Onsager's bound for 12 line charges in a round harmonic trap

12 classical line charges (or point vortices) move in a plane: 4 of kind A (charge q = 1, stiffness s = 1), 4 of kind B (charge q = 3, stiffness s = 3) and 4 of kind C (charge q = 1, stiffness s = 4). A pair at distance r has the energy −qq′ ln r, and the trap gives each particle qsρ²/2, where ρ is its distance from the centre. A charge 10 of the same sign is fixed at the centre. Enclose the lowest energy E₀.

Bounds are rounded outwards (lower ones down, upper ones up). Percentage gaps come from the printed bounds.

Onsager's idea is to smear each charge over a disc of radius a. By Newton's theorem that can only lower the repulsions, and it adds the self-energy q²(1/8 − ½ ln a). The result is a charged fluid, whose energy is convex in its density, so it can't lie below the fluid's equilibrium.

The fluid. A layer that encloses the charge y balances at ρ² = y/s, and adds (y/2)(1 − ln(y/s)) per unit charge, whose integral is y²(3/8 − ¼ ln(y/s)). Stiffer kinds lie inside, with empty gaps between them.
kind | y | ρ | energy
C | 10 to 14 | 1.581 to 1.871 | −2.48
B | 14 to 26 | 2.16 to 2.944 | −109.47
A | 26 to 30 | 5.099 to 5.477 | −130.65
The total is −242.60.

Smearing also raises a particle's trap energy by (1/4)qsa². The two costs are least at a² = q/s, when the disc has the fluid's density, and then total q²(3/8 − ½ ln a). The table uses the unrounded a.
kind | a | cost each | cost in all
A | 1 | 0.375 | 1.50
B | 1 | 3.375 | 13.50
C | 0.5 | 0.72157 | 2.89
Subtracting 17.89 gives E₀ ≥ −260.49.

The best of 300 numerical descents gives −260.49 ≤ E₀ ≤ −253.54. Its particles lie at these ρ:
kind | fluid | crystal | 2a | median distance to the nearest particle of any kind
A | 5.10–5.48 | 4 at 5.20 | 2.00 | 3.27
B | 2.16–2.94 | 4 at 2.42 | 2.00 | 1.72
C | 1.58–1.87 | 4 at 1.93 | 1.00 | 1.72

No two discs overlap in it, so the whole gap is the smeared crystal's energy above the fluid's. Relative to Σq² = 44, the gap is 16%. Other shapes, each at its best size, do no better:
smearing | lower bound | gap
hollow rings | −262.62 | 21%
Gaussian clouds | −261.34 | 18%
discs of one radius, 0.886 | −261.76 | 19%